Raising a lower bound with T1 and T2 operators, a few at a time: 7 electrons in 7 orbitals of the cyclohexadienyl radical with its C4–H10 bond stretched to 2.85 Å, in a state of higher spin

The cyclohexadienyl radical (C₆H₇, SMILES C1=C[CH]C=CC1, with its heavy atoms numbered from the left), with its C4–H10 bond stretched from 1.08 to 2.85 Å. Bond lengths in Å: C1–C2, C4–C5 1.36. We keep 7 electrons in 7 atom-centred combinations of ROHF/6-31G orbitals of the doublet, and freeze the other 36. They are 1 = sp(C4→H10), 2 = s(H10), 3 = p(C1), 4 = p(C2), 5 = p(C4), 6 = p(C5), 7 = p(C3).

Let a_p and b_p remove an up and a down electron from orbital p, and E_pq = a_p†a_q + b_p†b_q. Then H = Σ h_pq E_pq + ½ Σ (pq|rs) (E_pq E_rs − δ_qr E_ps) is defined by these rounded integrals, with h_pq = h_qp and (pq|rs) = (qp|rs) = (rs|pq). Any others are set to zero. That can drop small repulsion integrals, apart from their mean field, which we add to h. With that and the rounding, this H is only a model of the active space. Energies are in millihartree.
h11 = −2030, h22 = −1363, h33 = −1498, h44 = −1665, h55 = −2029, h66 = −1670, h77 = −1807, h12 = −20, h34 = −141, h35 = −12, h36 = 21, h37 = −4, h45 = 11, h46 = −12, h47 = −129, h56 = −131, h57 = −126, h67 = −6
(11|11) = 613, (11|22) = 230, (11|33) = 166, (11|44) = 192, (11|55) = 543, (11|66) = 299, (11|77) = 292, (22|22) = 577, (22|33) = 98, (22|44) = 109, (22|55) = 195, (22|66) = 150, (22|77) = 149, (33|33) = 589, (33|44) = 326, (33|55) = 178, (33|66) = 201, (33|77) = 203, (44|44) = 626, (44|55) = 203, (44|66) = 178, (44|77) = 316, (55|55) = 635, (55|66) = 326, (55|77) = 317, (66|66) = 592, (66|77) = 203, (77|77) = 596
(12|12) = 6, (15|15) = 40, (16|16) = 2, (17|17) = 2, (34|34) = 6, (47|47) = 4, (56|56) = 5, (57|57) = 4
(11|12) = −18, (11|36) = −2, (11|37) = 3, (11|47) = −2, (11|56) = −13, (11|57) = −7, (11|67) = 5, (22|12) = −11, (33|12) = −4, (33|34) = −11, (33|36) = −7, (33|37) = 10, (33|47) = −4, (44|12) = −4, (44|34) = −14, (44|36) = −2, (44|37) = 5, (44|47) = −5, (44|57) = −2, (44|67) = 4, (55|12) = −21, (55|36) = −2, (55|37) = 4, (55|47) = −2, (55|56) = −12, (55|57) = −6, (55|67) = 5, (66|12) = −9, (66|36) = −7, (66|56) = −10, (66|57) = −4, (66|67) = 10, (77|12) = −7, (77|34) = −5, (77|37) = 10, (77|47) = −4, (77|56) = −5, (77|57) = −4, (77|67) = 10
(15|16) = −3, (15|17) = −2

Here we take a higher spin than the mean field has, and keep the same orbitals and geometry.

E₀ is the lowest energy of this finite-basis H for 7 electrons with total spin 3/2. ⟨H⟩ is linear in the moments γ_pq = ⟨E_pq⟩ and Γ(pq|rs) = ⟨E_pq E_rs⟩ − δ_qr γ_ps, the spin-free one- and two-electron reduced density matrices (RDMs). As H is real, we can take the state to be real, with γ_pq = γ_qp and Γ(pq|rs) = Γ(rs|pq) = Γ(qp|sr). Minimizing ⟨H⟩ over all values of the moments that meet a chosen set of necessary conditions is a semidefinite program, and gives a lower bound (the variational 2-RDM method, or bootstrap).

Our operators are the excitations E_pq, the triplet excitations M_pq = √6 b_p†a_q, the singlet pairs S_pq = b_q a_p + b_p a_q, the triplet pairs T_pq = √6 a_q a_p, the hole pairs S† and T†, and c_p = √2 a_p and c†. The square roots only clear fractions. Averaging a state over all directions of its spin leaves γ and Γ unchanged, so we always do so, for trial states too. Then γ and Γ determine the averages of our operators' products, through ⟨a_p†a_q⟩ = γ_pq/2, ⟨a_p†b_r†b_s a_q⟩ = [2Γ(pq|rs) + Γ(ps|rq)]/6 and ⟨a_p†a_r†a_s a_q⟩ = [Γ(pq|rs) − Γ(ps|rq)]/6, and the same with a and b exchanged.

The N-representability conditions that we impose are:
- Sum rules, two for the number of electrons and one for the total spin: Σ γ_pp = 7, Σ_r Γ(pq|rr) = 6γ_pq and Σ Γ(pq|qp) = −18.
- The square O†O has ⟨O†O⟩ ≥ 0 for every real combination O of the operators in a chosen basis, so that their moment matrix ⟨A†B⟩ is positive semidefinite. It has a block for each type of operator, and the constant 1 counts as type E. Complete blocks give the P (S, T), Q (S†, T†) and G (E, M) conditions.

For a cubic operator O, the three-body terms cancel in the anticommutator {O†, O} = O†O + OO†, which we take as its square. So ⟨{O†, O}⟩ ≥ 0 is one more condition on the same moments (Erdahl). Cubic operators in the basis get blocks of their own, with entries ⟨{A†, B}⟩. The blocks Ec and Ma hold the products E_pq c_r (spin 1/2) and M_pq a_r (spin 3/2), and if complete they give the T2 condition. Sc and Ta hold S_pq c_r (spin 1/2) and T_pq a_r (spin 3/2), and give T1. Not all are independent, as S_pq c_r + S_qr c_p + S_rp c_q = 0. As in the T2′ condition, block Ec can also take linear operators L′ and L″, through ⟨(O + L′)†(O + L′) + (O + L″)(O + L″)†⟩ ≥ 0.

This H is small enough to diagonalize, so we do that first. To make a trial state, we take the main kets of the exact lowest state, and optimize and round their amplitudes. This trial state, which we don't normalize, gives an upper bound. In its kets, pq creates the singlet pair a_p†b_q† + a_q†b_p†, pp creates a_p†b_p†, and a lone p creates a_p†.
ψ = 50|34 56 1 2 7⟩ + 44|44 56 1 2 7⟩ − 43|34 77 1 2 6⟩ + 41|33 56 1 2 7⟩ + 40|34 66 1 2 7⟩ + 37|34 55 1 2 7⟩ − 37|44 56 1 2 3⟩ + 37|44 66 1 2 7⟩ − 36|56 77 1 2 3⟩ − 35|34 55 1 2 6⟩ − 34|47 56 1 2 3⟩ − 32|34 57 1 2 6⟩ + 31|33 55 1 2 7⟩ + 30|33 66 1 2 7⟩ − 29|33 77 1 2 6⟩ + 29|44 55 1 2 7⟩ − 28|66 77 1 2 3⟩ − 25|44 55 1 2 3⟩ − 23|44 55 1 2 6⟩ − 23|47 66 1 2 3⟩ − 22|33 57 1 2 6⟩ + 22|34 66 1 2 5⟩ − 22|34 77 1 2 5⟩ − 22|44 57 1 2 6⟩ − 22|44 77 1 2 6⟩ − 21|44 66 1 2 3⟩ + 20|33 56 1 2 4⟩ − 20|47 55 1 2 3⟩ − 19|55 77 1 2 3⟩ − 19|56 77 1 2 4⟩ − 17|33 55 1 2 6⟩ − 17|33 77 1 2 5⟩ − 17|66 77 1 2 4⟩ + 15|44 66 1 2 5⟩ + 14|33 55 1 2 4⟩ + 13|55 67 1 2 3⟩ − 11|44 77 1 2 5⟩ − 10|15 34 2 6 7⟩ + 10|33 66 1 2 4⟩ + 10|33 66 1 2 5⟩ − 10|55 77 1 2 4⟩ − 10|57 66 1 2 3⟩ + 9|37 44 1 2 6⟩ + 8|13 44 2 5 6⟩ − 8|15 33 2 6 7⟩ − 8|15 44 2 6 7⟩ − 8|33 47 1 2 5⟩ − 8|33 47 1 2 6⟩ − 8|36 55 1 2 4⟩ − 8|36 77 1 2 4⟩ − 8|44 67 1 2 3⟩ + 7|13 77 2 5 6⟩ + 7|37 44 1 2 5⟩ + 7|55 67 1 2 4⟩ − 7|57 66 1 2 4⟩ + 6|35 66 1 2 4⟩ − 5|14 33 2 5 6⟩ + 5|33 67 1 2 4⟩ + 5|36 55 1 2 7⟩ + 4|13 47 2 5 6⟩ − 4|35 66 1 2 7⟩ − 4|35 77 1 2 4⟩ − 4|44 57 1 2 3⟩ + 3|14 77 2 5 6⟩
Its energy is U ≈ −7743.494, and its correlation energy, counted from the determinant of its most occupied natural orbitals, is 65. The orbitals hold 1.00, 1.00, 0.99, 1.01, 0.95, 1.02 and 1.02 electrons, each rounded separately. By the gap we mean U minus the lower bound, and by a gain or loss a rise or fall of the lower bound. We also use E₀ to judge our progress and decide when to stop.

We start with every linear and quadratic operator in the basis. The bound is then −7764.68.

At each step we look for single operators or small groups that would rule out the current minimizer, and shortlist them, mainly by cheap estimates that use ψ. We try each candidate by solving again, and keep the one that raises the bound most per operator. Those that we show or work through are picked afterwards: the winner, and a sample that favours large gains and violations. Choices are made before rounding, and ties or very near ties are broken arbitrarily. Gains, losses and computed bounds follow from the rounded gaps, so a very small gain or loss shows as zero. Moments, matrix entries, weights and other diagnostics are each rounded from unrounded values, so they can disagree in the last digits, or show as zero when small. Numbers are computed in floating point unless they are called proved. Proved bounds are rounded outwards, and the windows between them come from the printed numbers, as do percentages. By the minimizer we mean the optimal moments, taken near their analytic centre if they aren't unique.

The dual solution is a certificate: it writes ⟨H⟩ as the bound plus nonnegative terms, such as weighted squares. A term's slack is its value in ψ, so the slacks add up to the gap and show where the bound, or ψ, falls short. In a tight certificate, an operator's square can therefore have a large weight only if the operator nearly annihilates ψ. A certificate's split into squares isn't unique, so squares that we quote in different places can come from different splits.

Step 1. The gap is 21.19. We try 24 candidates, and show 6.
Terms with most slack, taking at most one from each block: the square of M55 − 0.7 M56 + 0.69 M65 − 0.54 M57 + … with weight 14 has 2.7; the square of E33 + 0.69 E66 + 0.5 E44 − 2.32 + … with weight 191 has 1.6; the square of S15 − 0.56 S16 − 0.32 S17 + 0.31 S13 + … with weight 24 has 1.5.
The off-diagonal moments that lower the minimizer's energy most, relative to ψ, are γ57 = 0.473 (0.441 in ψ; coefficient −252 in ⟨H⟩, counting every term with this moment), Γ(12|55) = 0.16 (0.00 in ψ; coefficient −42 in ⟨H⟩), γ12 = 0.14 (0.00 in ψ; coefficient −40 in ⟨H⟩) and Γ(15|51) = −0.64 (−0.55 in ψ; coefficient 40 in ⟨H⟩).
Gains from some candidates: E13c4, E14c3 and E14c7 → 0.53; E13c4, E14c3, E14c7 and E17c4 → 1.17; E25c6, E25c7 and E26c5 → 0.74; E25c6, E25c7, E26c5 and E27c5 → 1.36; S15c6 and S16c5 → 0.42; S23c4, S24c3, S24c7 and S27c4 → 1.07.
A larger group can help where its members can't. So when progress is slow, we may also add many of a block's operators at once, and repeatedly drop those that the certificate needs least. Of the groups along the way that are small enough for one step (never over 14) and keep over 15% of the gain that the pruning starts with, we take the one that gains most per operator. Blocks that are hardly violated or lack fewer than four operators are left out. A dash means that the operators added gain too little to be worth pruning, or that pruning left no such group. In blocks Ec, Ma and Sc the pruning starts from only 64 of the missing operators.
block | lowest eigenvalue if complete | missing operators | gain from all | group left by pruning | its gain | per operator
Ec | −0.21 | 357 | 17.68 | E15c6, E15c7, E16c5 | 1.21 | 0.40
Ma | −0.10 | 147 | 2.63 | M33a6, M33a7, M44a6, M44a7, M45a7, M55a6, M55a7, M66a7, M73a7, M74a5 | 1.31 | 0.13
Sc | −0.22 | 147 | 13.78 | S13c4, S14c3, S14c7, S15c6, S15c7, S16c5, S17c4, S17c5 | 3.36 | 0.42
Ta | −0.010 | 35 | 0.03 | – | – | –
We keep S13c4, S14c3, S14c7, S15c6, S15c7, S16c5, S17c4 and S17c5.

If a square averages to −v at the minimizer, forcing it up to zero should raise the bound by about kv²/2, where k is its stiffness. A new operator often gains more than that, since it allows other squares too. One extra solve gives the stiffness of every square: 1/k = gᵀ(∇²Φ)⁻¹g, where g is the gradient of that average with respect to the independent moments, and Φ = −μ Σ log det is the interior-point solver's barrier, summed over the blocks and scalar inequalities, at the central path's point with μ = gap/200.

Step 2. The gap is 17.83. We try 50 candidates, and show 13.
Slack in each block or other part of the certificate, leaving out any that rounds to zero: E 7.1, M 3.9, S 2.8, S† 3.0, Sc 1.0.
(a) The minimizer has Γ(24|42) = −0.524 (−0.44 in ψ; coefficient 0 in ⟨H⟩), γ22 = 1.011, Γ(22|33) = 1.003, Γ(22|44) = 1.022, Γ(23|32) = −0.690, Γ(33|44) = 0.805 and Γ(34|43) = 0.404. For O = E23c4 − 0.8 E24c3,
⟨{O†, O}⟩ = [2γ22 − Γ(22|44) + 2Γ(23|32) + Γ(33|44)] + 0.64[2γ22 − Γ(22|33) + 2Γ(24|42) + Γ(33|44)] − 1.6[Γ(34|43) − γ22 − Γ(23|32) − Γ(24|42)] = 0.425 + 0.497 − 0.971 = −0.049, against 0.15 in ψ.
Adding E23c4 and E24c3 would give the enlarged matrix the lowest eigenvalue −0.031, whose eigenvector's square has stiffness 93, which suggests a gain of 0.04. They gain 0.05, though neither helps alone.
(b) The minimizer has γ33 = 0.993 and γ44 = 1.014. For O = S23c4 − 0.8 S24c3,
⟨{O†, O}⟩ = [4 − 2γ22 − 2γ33 − 2γ44 + 2Γ(22|33) + Γ(22|44) + 2Γ(23|32) + Γ(33|44)] + 0.64[4 − 2γ22 − 2γ33 − 2γ44 + Γ(22|33) + 2Γ(22|44) + 2Γ(24|42) + Γ(33|44)] − 1.6[γ22 + γ33 + γ44 + Γ(34|43) − 2 − Γ(22|33) − Γ(22|44) − Γ(23|32) − Γ(24|42)] = 0.417 + 0.492 − 0.978 = −0.069, against 0.15 in ψ.
Adding S23c4 and S24c3 would give eigenvalue −0.042 and stiffness 93, so we expect 0.08. They gain 0.09, and separately they gain 0.00 and 0.00.
(c) The minimizer has Γ(15|51) = −0.61 (−0.55 in ψ; coefficient 40 in ⟨H⟩) and Γ(16|71) = 0.20 (0.15 in ψ; coefficient 0 in ⟨H⟩). For A = S15c6, B = S16c5, C = S17c5 and D = S14c6,
⟨{A†, A}⟩ = 4 − 2γ11 − 2γ55 − 2γ66 + 2Γ(11|55) + Γ(11|66) + 2Γ(15|51) + Γ(55|66) = 0.51
⟨{A†, B}⟩ = −2 + γ11 + γ55 + γ66 − Γ(11|55) − Γ(11|66) − Γ(15|51) − Γ(16|61) + Γ(56|65) = 0.554, ⟨{B†, B}⟩ = 4 − 2γ11 − 2γ55 − 2γ66 + Γ(11|55) + 2Γ(11|66) + 2Γ(16|61) + Γ(55|66) = 0.76
⟨{A†, C}⟩ = γ67 − Γ(11|67) − Γ(16|71) + Γ(56|75) = 0.131, ⟨{B†, C}⟩ = −2γ67 + 2Γ(11|67) + 2Γ(16|71) + Γ(55|67) = 0.294, ⟨{C†, C}⟩ = 4 − 2γ11 − 2γ55 − 2γ77 + Γ(11|55) + 2Γ(11|77) + 2Γ(17|71) + Γ(55|77) = 0.47
⟨{A†, D}⟩ = −2γ45 + 2Γ(11|45) + 2Γ(14|51) + Γ(45|66) = 0.13, ⟨{B†, D}⟩ = γ45 − Γ(11|45) − Γ(14|51) + Γ(46|65) = −0.20, ⟨{C†, D}⟩ = Γ(47|65) = 0.34, ⟨{D†, D}⟩ = 4 − 2γ11 − 2γ44 − 2γ66 + 2Γ(11|44) + Γ(11|66) + 2Γ(14|41) + Γ(44|66) = 1.03
So O = A − B + 0.6C − 0.5D has ⟨{O†, O}⟩ = −0.14, against 0.21 in ψ.
Adding S14c6 would give eigenvalue −0.088 and stiffness 100, so we expect 0.39. It gains 0.35.
Gains from other candidates: E24c6, E25c6 and E26c5 → 0.41; S13c5 → 0.29; S15c3 and S16c4 → 0.59; S16c3 → 0.05; S23c6 → 0.03; S25c6, S26c5 and S57c2 → 0.26; S27c6 → 0.05; T34a6, T34a7 and T35a7 → 0.01; T34a7 and T35a7 → 0.01; T34a7, T35a7 and T56a7 → 0.02.
We keep S14c6, which takes three electrons from sp(C4→H10), p(C2) and p(C5).

Step 3. The gap is 17.48. We try 52 candidates, and show 9.
The minimizer has Γ(26|62) = −0.707 (−0.65 in ψ; coefficient 0 in ⟨H⟩), Γ(25|52) = −0.519 (−0.46 in ψ; coefficient 0 in ⟨H⟩), γ22 = 1.010, Γ(22|55) = 0.98, Γ(22|66) = 1.01, Γ(55|66) = 0.770 and Γ(56|65) = 0.401. For O = E26c5 − 0.8 E25c6,
⟨{O†, O}⟩ = [2γ22 − Γ(22|55) + 2Γ(26|62) + Γ(55|66)] + 0.64[2γ22 − Γ(22|66) + 2Γ(25|52) + Γ(55|66)] − 1.6[Γ(56|65) − γ22 − Γ(25|52) − Γ(26|62)] = 0.396 + 0.475 − 0.987 = −0.116, against 0.13 in ψ.
Adding E25c6 and E26c5 would give eigenvalue −0.070 and stiffness 100, so we expect 0.25. They gain 0.25, though neither helps alone.
Other candidates:
add | lowest eigenvector of the enlarged matrix | eigenvalue −v | eigenvector's square in ψ | k | kv²/2 | gain
E25c6, E25c7, E26c5 | 0.8 E26c5 − 0.6 E25c6 − 0.3 E25c7 | −0.13 | 0.023 | 130 | 1.1 | 0.91
S13c5 | 0.5 S15c7 + 0.4 S15c6 − 0.4 S17c5 + 0.4 S13c5 + … | −0.062 | 0.063 | 140 | 0.27 | 0.34
S13c6 | 0.6 S15c6 − 0.5 S16c5 + 0.4 S13c4 − 0.08 S13c6 + … | −0.0040 | 0.043 | 1100 | 0.01 | 0.03
S13c6, S66c1 | 0.7 S15c6 − 0.5 S16c5 + 0.3 S15c7 + 0.3 S13c4 + … | −0.0066 | 0.045 | 830 | 0.02 | 0.05
S15c3 | 0.7 S13c4 − 0.4 S14c3 + 0.3 S15c3 − 0.3 S15c6 + … | −0.046 | 0.068 | 230 | 0.24 | 0.32
S25c6, S26c5 | 0.8 S26c5 − 0.6 S25c6 + 0.2 S17c5 − 0.2 S16c5 + … | −0.060 | 0.082 | 87 | 0.16 | 0.17
S35c1 | 0.6 S17c5 − 0.5 S15c7 − 0.5 S13c4 + 0.2 S35c1 + … | −0.025 | 0.10 | 410 | 0.13 | 0.20
T34a6, T34a7, T35a7 | T34a7 + 0.2 T35a7 + 0.07 T34a6 | −0.0067 | 0.0072 | 490 | 0.01 | 0.02
We keep S13c5, which takes three electrons from sp(C4→H10), p(C1) and p(C4).

Step 4. The gap is 17.14. We try 47 candidates, and show 11.
(a) The minimizer has Γ(26|62) = −0.71 (−0.65 in ψ; coefficient 0 in ⟨H⟩) and Γ(25|52) = −0.52 (−0.46 in ψ; coefficient 0 in ⟨H⟩). For A = E26c5, B = E25c6 and C = E25c7,
⟨{A†, A}⟩ = 2γ22 − Γ(22|55) + 2Γ(26|62) + Γ(55|66) = 0.40
⟨{A†, B}⟩ = −γ22 − Γ(25|52) − Γ(26|62) + Γ(56|65) = 0.62, ⟨{B†, B}⟩ = 2γ22 − Γ(22|66) + 2Γ(25|52) + Γ(55|66) = 0.74
⟨{A†, C}⟩ = −Γ(26|72) + Γ(56|75) = 0.21, ⟨{B†, C}⟩ = −Γ(22|67) + Γ(55|67) = −0.13, ⟨{C†, C}⟩ = 2γ22 − Γ(22|77) + 2Γ(25|52) + Γ(55|77) = 0.83
So O = A − 0.8B − 0.3C has ⟨{O†, O}⟩ = −0.23, against 0.041 in ψ.
Adding E25c6, E25c7 and E26c5 would give eigenvalue −0.13 and stiffness 140, so we expect 1.2. They gain 0.94, though none of them helps alone.
(b) The minimizer has Γ(26|62) = −0.71 (−0.65 in ψ; coefficient 0 in ⟨H⟩) and Γ(25|52) = −0.52 (−0.46 in ψ; coefficient 0 in ⟨H⟩). For A = S26c5, B = S25c6 and C = S25c7,
⟨{A†, A}⟩ = 4 − 2γ22 − 2γ55 − 2γ66 + Γ(22|55) + 2Γ(22|66) + 2Γ(26|62) + Γ(55|66) = 0.42
⟨{A†, B}⟩ = −2 + γ22 + γ55 + γ66 − Γ(22|55) − Γ(22|66) − Γ(25|52) − Γ(26|62) + Γ(56|65) = 0.61, ⟨{B†, B}⟩ = 4 − 2γ22 − 2γ55 − 2γ66 + 2Γ(22|55) + Γ(22|66) + 2Γ(25|52) + Γ(55|66) = 0.75
⟨{A†, C}⟩ = γ67 − Γ(22|67) − Γ(26|72) + Γ(56|75) = 0.21, ⟨{B†, C}⟩ = −2γ67 + Γ(22|67) + Γ(55|67) = −0.15, ⟨{C†, C}⟩ = 4 − 2γ22 − 2γ55 − 2γ77 + 2Γ(22|55) + Γ(22|77) + 2Γ(25|52) + Γ(55|77) = 0.85
So O = A − 0.8B − 0.3C has ⟨{O†, O}⟩ = −0.20, against 0.041 in ψ.
Adding S25c6, S25c7 and S26c5 would give eigenvalue −0.12 and stiffness 130, so we expect 0.94. They gain 0.82, and separately they gain 0.00, 0.00 and 0.00.
Gains from other candidates: E23c4 and E24c3 → 0.07; S15c3 → 0.11; S16c4 → 0.02; S25c6 and S26c5 → 0.17; S26c7 → 0.02; S35c1 → 0.11; S46c1 → 0.02; S55c1 → 0.09; S66c1 → 0.04.
We keep E25c6, E25c7 and E26c5.

Step 5. The gap is 16.20. We try 54 candidates, and show 7.
The minimizer has Γ(24|42) = −0.530 (−0.44 in ψ; coefficient 0 in ⟨H⟩), γ22 = 1.010, γ33 = 0.993, γ44 = 1.013, Γ(22|33) = 1.002, Γ(22|44) = 1.020, Γ(23|32) = −0.685, Γ(33|44) = 0.806 and Γ(34|43) = 0.405. For O = S23c4 − 0.8 S24c3,
⟨{O†, O}⟩ = [4 − 2γ22 − 2γ33 − 2γ44 + 2Γ(22|33) + Γ(22|44) + 2Γ(23|32) + Γ(33|44)] + 0.64[4 − 2γ22 − 2γ33 − 2γ44 + Γ(22|33) + 2Γ(22|44) + 2Γ(24|42) + Γ(33|44)] − 1.6[γ22 + γ33 + γ44 + Γ(34|43) − 2 − Γ(22|33) − Γ(22|44) − Γ(23|32) − Γ(24|42)] = 0.428 + 0.484 − 0.982 = −0.070, against 0.15 in ψ.
Adding S23c4 and S24c3 would give eigenvalue −0.044 and stiffness 100, so we expect 0.10. They gain 0.10, and separately they gain 0.00 and 0.00.
Other candidates:
add | eigenvector | −v | in ψ | k | kv²/2 | gain
E23c4, E24c3, E24c7 | 0.8 E23c4 − 0.6 E24c3 − 0.3 E24c7 + 0.1 E25c7 + … | −0.11 | 0.036 | 160 | 1.0 | 1.15
E24c6 | 0.8 E26c5 − 0.6 E25c6 − 0.2 E25c7 + 0.2 E24c6 | −0.035 | 0.040 | 240 | 0.15 | 0.23
E27c5 | 0.6 E26c5 − 0.6 E25c6 + 0.4 E27c5 − 0.4 E25c7 | −0.055 | 0.053 | 150 | 0.23 | 0.36
S23c4, S24c3, S25c3 | 0.8 S23c4 − 0.6 S24c3 + 0.2 S25c3 + … | −0.10 | 0.10 | 140 | 0.70 | 0.74
S35c1 | 0.7 S13c4 − 0.5 S14c3 − 0.3 S13c5 − 0.2 S35c1 + … | −0.021 | 0.049 | 420 | 0.09 | 0.14
S55c1 | 0.7 S15c6 − 0.5 S16c5 + 0.4 S15c7 − 0.05 S55c1 + … | −0.0034 | 0.039 | 2500 | 0.01 | 0.06
We keep E23c4, E24c3 and E24c7.

Step 6. The gap is 15.05. We try 48 candidates, and show 8.
Terms with most slack: the square of M55 − 0.94 M56 + 0.75 M65 − 0.73 M57 + … with weight 10 has 1.5; the square of E33 − 0.41 E77 + 0.37 E44 − 1.12 + … with weight 166 has 1.4; the square of S17c5 − 0.7 S15c7 − 0.6 S13c5 − 0.39 S16c5 + … with weight 4.7 has 1.2.
Off the diagonal, the energy is lowered most by γ57 = 0.476 (0.441 in ψ; coefficient −252 in ⟨H⟩), Γ(12|55) = 0.10 (0.00 in ψ; coefficient −42 in ⟨H⟩) and γ47 = 0.483 (0.467 in ψ; coefficient −258 in ⟨H⟩).
The minimizer has Γ(25|52) = −0.490 (−0.456 in ψ; coefficient 0 in ⟨H⟩) and Γ(56|75) = 0.34 (0.30 in ψ; coefficient 0 in ⟨H⟩). For A = E26c5, B = E25c6, C = E27c5 and D = E25c7,
⟨{A†, A}⟩ = 2γ22 − Γ(22|55) + 2Γ(26|62) + Γ(55|66) = 0.489
⟨{A†, B}⟩ = −γ22 − Γ(25|52) − Γ(26|62) + Γ(56|65) = 0.532, ⟨{B†, B}⟩ = 2γ22 − Γ(22|66) + 2Γ(25|52) + Γ(55|66) = 0.784
⟨{A†, C}⟩ = 2Γ(26|72) + Γ(55|67) = 0.137, ⟨{B†, C}⟩ = −Γ(26|72) + Γ(56|75) = 0.210, ⟨{C†, C}⟩ = 2γ22 − Γ(22|55) + 2Γ(27|72) + Γ(55|77) = 0.31
⟨{A†, D}⟩ = −Γ(26|72) + Γ(56|75) = 0.210, ⟨{B†, D}⟩ = −Γ(22|67) + Γ(55|67) = −0.134, ⟨{C†, D}⟩ = −γ22 − Γ(25|52) − Γ(27|72) + Γ(57|75) = 0.255, ⟨{D†, D}⟩ = 2γ22 − Γ(22|77) + 2Γ(25|52) + Γ(55|77) = 0.88
So O = A − 0.9B + 0.6C − 0.5D has ⟨{O†, O}⟩ = −0.048, against 0.11 in ψ.
Adding E27c5 would give eigenvalue −0.026 and stiffness 220, so we expect 0.07. It gains 0.17.
Other candidates:
add | eigenvector | −v | in ψ | k | kv²/2 | gain
E13c7 | 0.7 E23c4 − 0.5 E24c3 − 0.3 E26c5 + 0.1 E13c7 + … | −0.0051 | 0.041 | 1100 | 0.01 | 0.02
E24c6, E25c3 | 0.6 E23c4 + 0.5 E26c5 − 0.4 E24c3 − 0.4 E25c6 + … | −0.061 | 0.048 | 180 | 0.33 | 0.47
E25c3 | 0.8 E23c4 − 0.6 E24c3 − 0.2 E24c7 + 0.2 E25c3 + … | −0.030 | 0.052 | 260 | 0.12 | 0.15
S15c3 | 0.7 S13c4 − 0.5 S14c3 + 0.3 S15c3 − 0.2 S15c6 + … | −0.039 | 0.062 | 200 | 0.15 | 0.31
S35c1 | 0.7 S13c4 − 0.5 S14c3 − 0.4 S13c5 − 0.3 S35c1 + … | −0.033 | 0.047 | 360 | 0.20 | 0.31
S77c2 | 0.7 S17c5 − 0.5 S15c7 − 0.4 S13c5 + 0.07 S77c2 + … | −0.0040 | 0.094 | 800 | 0.01 | 0.02
T34a7, T35a7, T46a7 | T34a7 + 0.2 T35a7 − 0.07 T46a7 | −0.0040 | 0.0076 | 560 | <0.01 | 0.01
We keep S15c3, which takes three electrons from sp(C4→H10), p(C1) and p(C4).

Step 7. The gap is 14.74. We try 48 candidates, and show 10.
(a) The minimizer has Γ(24|42) = −0.50 (−0.44 in ψ; coefficient 0 in ⟨H⟩). For A = E23c4, B = E24c3, C = E27c4 and D = E24c7,
⟨{A†, A}⟩ = 2γ22 − Γ(22|44) + 2Γ(23|32) + Γ(33|44) = 0.489
⟨{A†, B}⟩ = −γ22 − Γ(23|32) − Γ(24|42) + Γ(34|43) = 0.532, ⟨{B†, B}⟩ = 2γ22 − Γ(22|33) + 2Γ(24|42) + Γ(33|44) = 0.814
⟨{A†, C}⟩ = 2Γ(23|72) + Γ(37|44) = 0.120, ⟨{B†, C}⟩ = −Γ(23|72) + Γ(34|47) = 0.215, ⟨{C†, C}⟩ = 2γ22 − Γ(22|44) + 2Γ(27|72) + Γ(44|77) = 0.32
⟨{A†, D}⟩ = −Γ(23|72) + Γ(34|47) = 0.215, ⟨{B†, D}⟩ = −Γ(22|37) + Γ(37|44) = −0.141, ⟨{C†, D}⟩ = −γ22 − Γ(24|42) − Γ(27|72) + Γ(47|74) = 0.261, ⟨{D†, D}⟩ = 2γ22 − Γ(22|77) + 2Γ(24|42) + Γ(44|77) = 0.92
So O = A − 0.9B + 0.6C − 0.5D has ⟨{O†, O}⟩ = −0.051, against 0.13 in ψ.
Adding E27c4 would give eigenvalue −0.031 and stiffness 210, so we expect 0.10. It gains 0.21.
(b) The minimizer has Γ(47|74) = −0.04 (−0.10 in ψ; coefficient 4 in ⟨H⟩) and Γ(47|75) = 0.25 (0.17 in ψ; coefficient 0 in ⟨H⟩). For A = T34a7, B = T35a7 and C = T46a7,
⟨{A†, A}⟩ = 6 − 3γ33 − 3γ44 − 3γ77 + Γ(33|44) + Γ(33|77) − Γ(34|43) − Γ(37|73) + Γ(44|77) − Γ(47|74) = 0.0271
⟨{A†, B}⟩ = −3γ45 + Γ(33|45) − Γ(34|53) + Γ(45|77) − Γ(47|75) = −0.1761, ⟨{B†, B}⟩ = 6 − 3γ33 − 3γ55 − 3γ77 + Γ(33|55) + Γ(33|77) − Γ(35|53) − Γ(37|73) + Γ(55|77) − Γ(57|75) = 1.111
⟨{A†, C}⟩ = 3γ36 + Γ(34|46) − Γ(36|44) − Γ(36|77) + Γ(37|76) = −0.121, ⟨{B†, C}⟩ = Γ(34|56) − Γ(36|54) = 0.91, ⟨{C†, C}⟩ = 6 − 3γ44 − 3γ66 − 3γ77 + Γ(44|66) + Γ(44|77) − Γ(46|64) − Γ(47|74) + Γ(66|77) − Γ(67|76) = 1.07
So O = A + 0.2B − 0.07C has ⟨{O†, O}⟩ = −0.0022, against 0.0068 in ψ.
Adding T34a7, T35a7 and T46a7 would give eigenvalue −0.0025 and stiffness 550, so we expect less than 0.01. They gain 0.00.
Gains from other candidates: E13c7 → 0.03; E26c3 → 0.03; E27c5 → 0.18; S11c2 → 0.01; S15c4 → 0.03; S16c4 → 0.07; S23c4 and S24c3 → 0.01; S77c2 → 0.02.
We keep E27c4, which takes two electrons from p(C2) and p(C3) and puts one into s(H10).

Step 8. The gap is 14.53. We try 44 candidates, and show 7.
Gains from some candidates: E24c6, E25c3 and E27c5 → 0.57; E25c3 → 0.11; E26c4 → 0.07; S15c4 → 0.03; S16c4 → 0.06; S26c7 → 0.05; T34a7, T35a7 and T46a7 → 0.00.
We again add many operators at once and prune them. In blocks Ec, Ma and Sc the pruning starts from only 64 of the missing operators.
block | lowest eigenvalue if complete | missing operators | gain from all | group left by pruning | its gain | per operator
Ec | −0.14 | 350 | 11.03 | E11c7, E35c6, E36c5, E46c7, E53c7, E63c4, E64c3 | 0.15 | 0.021
Ma | −0.082 | 147 | 1.93 | M33a6, M33a7, M44a6, M44a7, M45a7, M53a5, M55a6, M55a7, M63a6, M66a7, M73a7, M74a5 | 1.06 | 0.088
Sc | −0.16 | 136 | 7.12 | S33c5, S33c7, S35c4, S35c7, S36c4, S36c7, S37c5, S44c5, S45c3, S46c3, S46c7, S55c4, S67c4, S77c3 | 1.72 | 0.12
Ta | −0.0032 | 35 | 0.00 | – | – | –
We keep E24c6, E25c3 and E27c5.

Step 9. The gap is 13.96. We try 43 candidates, and show 9.
add | eigenvector | −v | in ψ | k | kv²/2 | gain
E26c4 | 0.6 E23c4 − 0.5 E27c4 − 0.3 E27c5 + 0.3 E26c4 + … | −0.011 | 0.055 | 270 | 0.02 | 0.08
E26c6 | 0.8 E26c5 − 0.6 E25c6 − 0.3 E25c7 − 0.2 E26c6 + … | −0.0087 | 0.026 | 530 | 0.02 | 0.01
E35c6, E35c7, E36c5, E37c5, E46c7 | 0.7 E36c5 − 0.5 E35c6 + 0.3 E46c7 − 0.1 E35c7 + … | −0.041 | 0.087 | 150 | 0.13 | 0.17
E35c6, E36c5, E46c7 | 0.8 E36c5 − 0.5 E35c6 + 0.4 E46c7 | −0.025 | 0.10 | 150 | 0.05 | 0.08
S16c3, S16c7, S55c1, S66c1 | 0.6 S15c6 − 0.4 S16c5 + 0.4 S66c1 − 0.3 S55c1 + … | −0.060 | 0.042 | 35 | 0.06 | 0.13
S16c7, S55c1, S66c1 | 0.6 S15c6 − 0.5 S16c5 + 0.3 S66c1 − 0.3 S55c1 + … | −0.046 | 0.045 | 40 | 0.04 | 0.10
S33c5, S35c6, S36c4, S36c5, S46c3 | 0.7 S36c4 − 0.4 S36c5 + 0.4 S35c6 + 0.3 S33c5 + … | −0.068 | 0.063 | 240 | 0.55 | 0.63
S46c1 | 0.5 S17c5 − 0.5 S16c5 + 0.4 S15c6 − 0.2 S46c1 + … | −0.0065 | 0.080 | 990 | 0.02 | 0.06
S55c1, S66c1 | 0.7 S15c6 − 0.6 S16c5 + 0.2 S15c7 + 0.2 S66c1 + … | −0.017 | 0.052 | 140 | 0.02 | 0.07
We keep S33c5, S35c6, S36c4, S36c5 and S46c3.

Step 10. The gap is 13.33. We try 36 candidates, and show 7.
Slack by part: E 4.5, M 2.3, S 1.5, S† 1.2, Ec 1.1, Sc 2.7.
add | eigenvector | −v | in ψ | k | kv²/2 | gain
E23c6 | 0.7 E26c5 − 0.6 E25c6 − 0.3 E25c7 + 0.1 E23c6 + … | −0.013 | 0.028 | 190 | 0.02 | 0.02
E25c5 | 0.7 E26c5 − 0.4 E25c6 − 0.3 E27c4 + 0.2 E25c5 + … | −0.0091 | 0.045 | 480 | 0.02 | 0.02
E26c7 | 0.6 E27c4 + 0.6 E27c5 − 0.3 E25c7 − 0.1 E26c7 + … | −0.012 | 0.064 | 220 | 0.02 | 0.02
S35c7, S37c5 | 0.6 S36c5 − 0.5 S35c6 + 0.5 S37c5 − 0.4 S35c7 + … | −0.042 | 0.066 | 150 | 0.13 | 0.25
S37c4 | 0.7 S37c4 + 0.5 S33c5 − 0.3 S36c5 + 0.3 S36c4 + … | −0.011 | 0.046 | 400 | 0.02 | 0.04
S37c5 | 0.6 S36c4 + 0.4 S35c6 − 0.4 S36c5 − 0.2 S37c5 + … | −0.019 | 0.043 | 710 | 0.13 | 0.21
S66c4 | 0.6 S36c5 − 0.6 S36c4 − 0.3 S35c6 + 0.3 S66c4 + … | −0.023 | 0.041 | 730 | 0.19 | 0.25
We keep S66c4, which takes three electrons from p(C2) and p(C5).

Step 11. The gap is 13.08. We try 41 candidates, and show 4.
Gains from some candidates: S33c4 and S47c3 → 0.15; S35c7, S37c5 and S46c7 → 0.25; S37c4 → 0.08; S37c5 → 0.09.
We again add many operators at once and prune them. In blocks Ec, Ma and Sc the pruning starts from only 64 of the missing operators.
block | lowest eigenvalue if complete | missing operators | gain from all | group left by pruning | its gain | per operator
Ec | −0.12 | 347 | 9.58 | – | – | –
Ma | −0.055 | 147 | 0.95 | M33a6, M33a7, M43a4, M43a5, M44a6, M44a7, M45a7, M53a5, M55a6, M55a7, M63a6, M64a5, M66a7, M74a5 | 0.42 | 0.030
Sc | −0.13 | 130 | 5.67 | S37c5, S46c7, S57c6, S66c5, S67c4 | 0.88 | 0.18
We keep S37c5, S46c7, S57c6, S66c5 and S67c4.

Step 12. The gap is 12.20. We try 39 candidates, and show 6.
Gains from some candidates: E23c5 → 0.09; E26c4 → 0.12; S15c4 → 0.07; S35c7 → 0.07; S37c4 → 0.10; S55c4 → 0.20.
We again add many operators at once and prune them. In blocks Ec, Ma and Sc the pruning starts from only 64 of the missing operators.
block | lowest eigenvalue if complete | missing operators | gain from all | group left by pruning | its gain | per operator
Ec | −0.11 | 347 | 8.70 | – | – | –
Ma | −0.053 | 147 | 0.80 | – | – | –
Sc | −0.12 | 125 | 4.79 | S35c7, S44c5, S55c4, S77c5 | 0.62 | 0.16
Ta | −0.0019 | 35 | 0.00 | – | – | –
We keep S55c4, which takes three electrons from p(C2) and p(C4).

Step 13. The gap is 12.00. We try 43 candidates, and show 9.
The minimizer has Γ(23|62) = −0.089 (−0.054 in ψ; coefficient 0 in ⟨H⟩) and Γ(24|42) = −0.48 (−0.44 in ψ; coefficient 0 in ⟨H⟩). For A = E23c4, B = E26c4, C = E27c4 and D = E24c3,
⟨{A†, A}⟩ = 2γ22 − Γ(22|44) + 2Γ(23|32) + Γ(33|44) = 0.4446
⟨{A†, B}⟩ = 2Γ(23|62) + Γ(36|44) = −0.1827, ⟨{B†, B}⟩ = 2γ22 − Γ(22|44) + 2Γ(26|62) + Γ(44|66) = 0.661
⟨{A†, C}⟩ = 2Γ(23|72) + Γ(37|44) = 0.1398, ⟨{B†, C}⟩ = 2Γ(26|72) + Γ(44|67) = 0.3124, ⟨{C†, C}⟩ = 2γ22 − Γ(22|44) + 2Γ(27|72) + Γ(44|77) = 0.363
⟨{A†, D}⟩ = −γ22 − Γ(23|32) − Γ(24|42) + Γ(34|43) = 0.5305, ⟨{B†, D}⟩ = −Γ(23|62) + Γ(34|46) = 0.0175, ⟨{C†, D}⟩ = −Γ(23|72) + Γ(34|47) = 0.1998, ⟨{D†, D}⟩ = 2γ22 − Γ(22|33) + 2Γ(24|42) + Γ(33|44) = 0.851
So O = A + 0.6B − 0.6C − 0.5D has ⟨{O†, O}⟩ = −0.0071, against 0.12 in ψ.
Adding E26c4 would give eigenvalue −0.016 and stiffness 310, so we expect 0.04. It gains 0.16.
Gains from other candidates: E23c5 → 0.09; S13c6 → 0.03; S15c4 → 0.08; S17c6, S55c1 and S66c1 → 0.09; S17c6 and S66c1 → 0.05; S35c4, S45c3 and S77c3 → 0.08; S36c1 → 0.04; S55c6 → 0.08.
We keep E26c4, which takes two electrons from p(C2) and p(C5) and puts one into s(H10). The new certificate has E26c4 in the square of E27c4 + 0.81 E26c5 − 0.73 E25c6 − 0.41 E26c4 + …, with weight 6.1.

At steps 2 and 9 we also tried adding many operators at once and pruning them, but got no better small group. With 34 operators added, the bound is −7755.33 and the gap is 11.84. We stop here, after trying one more step and undoing it, because its best candidate, S35c4, S45c3, S66c3, S67c3 and S77c3, would gain 0.71, which is only 0.14 per operator. In that step we also tried adding many operators at once and pruning them. Along the way we also measured S35c7, S44c5 and S77c5 together, which would have gained 0.46. That is more per operator than that candidate, but we passed them over for gaining too little in all.

To judge what completing one block would gain, we can add up kv²/2 over the negative eigenvectors that it would have at the last minimizer:
block | lowest eigenvalue | Σ kv²/2 | gain
Ma | −0.050 | 0.83 | 0.76
Sc | −0.13 | 3.6 | 4.45
Ta | −0.0011 | <0.01 | 0.00
Completing every cubic block would leave a gap of 3.33.

To see which of the first 12 choices still matter, we take each out of the final basis in turn:
operators | gain when added | loss if removed now
S13c4, S14c3, S14c7, S15c6, S15c7, S16c5, S17c4, S17c5 | 3.36 | 4.33
S14c6 | 0.35 | 0.34
S13c5 | 0.34 | 0.25
E25c6, E25c7, E26c5 | 0.94 | 2.01
E23c4, E24c3, E24c7 | 1.15 | 1.89
S15c3 | 0.31 | 0.16
E27c4 | 0.21 | 0.65
E24c6, E25c3, E27c5 | 0.57 | 0.80
S33c5, S35c6, S36c4, S36c5, S46c3 | 0.63 | 1.52
S66c4 | 0.25 | 0.05
S37c5, S46c7, S57c6, S66c5, S67c4 | 0.88 | 1.17
S55c4 | 0.20 | 0.24

A cheaper search takes the candidate with the highest score per operator at each step, without trying the others. Let −v be the lowest eigenvalue that the candidate's block would have at the minimizer, and s the average in ψ of that eigenvector's square. To offset the factors √6, we divide the violations in blocks Ma and Ta by 1.5 before comparing them. From the same start, each score picks up to 13 operators, and stops sooner if it finds no candidate that fits. These are its picks, and the gap after each:
By the violation v: E25c6, E25c7 and E26c5 → 20.45; E27c5 → 19.83; E23c5 → 19.67; S15c6 and S16c5 → 19.32; S15c7 → 18.52; S17c5 → 17.86; S13c5 → 17.72; S23c4, S24c3 and S24c7 → 17.04.
By the relative violation v/(v + s): E25c6, E25c7 and E26c5 → 20.45; E27c5 → 19.83; E23c5 → 19.67; E24c6 → 19.57; E23c4 and E24c3 → 19.21; E24c7 → 19.04; E27c4 → 18.20; E15c6, E15c7 and E16c5 → 17.09.
By their product v²/(v + s): E25c6, E25c7 and E26c5 → 20.45; E27c5 → 19.83; E23c5 → 19.67; E23c4, E24c3, E24c7 and E27c4 → 18.51; E24c6 → 18.20; E15c6, E15c7 and E16c5 → 17.09.
By the estimate kv²/2, capped at gap × v/(v + s): E25c6, E25c7, E26c5 and E27c5 → 19.83; E13c4, E14c3, E14c7 and E17c4 → 18.61; S14c6, S15c6, S16c5 and S17c5 → 17.54; S15c7 → 16.81.
The search above, which also added many operators at once and pruned them, left 16.20 after 13 operators.

The sum-of-squares certificate for the conditions that we chose, rounded to rational numbers and verified in exact arithmetic, proves E₀ ≥ −7755.34. These are some of its main squares:
weight | operator | slack
404 | E33 + 0.65 E44 + 0.4 E77 − 2.88 + … | 0.9
20 | S66c5 + 0.37 S57c6 − 0.27 S36c4 + 0.27 S46c7 + … | 0.3
10 | S15c6 − 0.79 S16c5 + 0.49 S15c7 − 0.35 S13c4 + … | 0.5
8.3 | E23c4 − 0.63 E24c3 + 0.2 E26c5 − 0.18 E27c5 + … | 0.4
6.8 | E26c5 − 0.79 E25c6 + 0.71 E27c4 − 0.4 E25c7 + … | 0.4
6.5 | S13c4 − 0.76 S14c3 − 0.32 S14c7 + 0.2 S15c3 + … | 0.4

With the trial state, we have proved −7755.34 ≤ E₀ ≤ −7743.49, a window of 11.85, or 18% of ψ's correlation energy. Our earlier diagonalization gave E₀ ≈ −7745.32, so the lower bound is off by 10.02 and the upper by 1.83.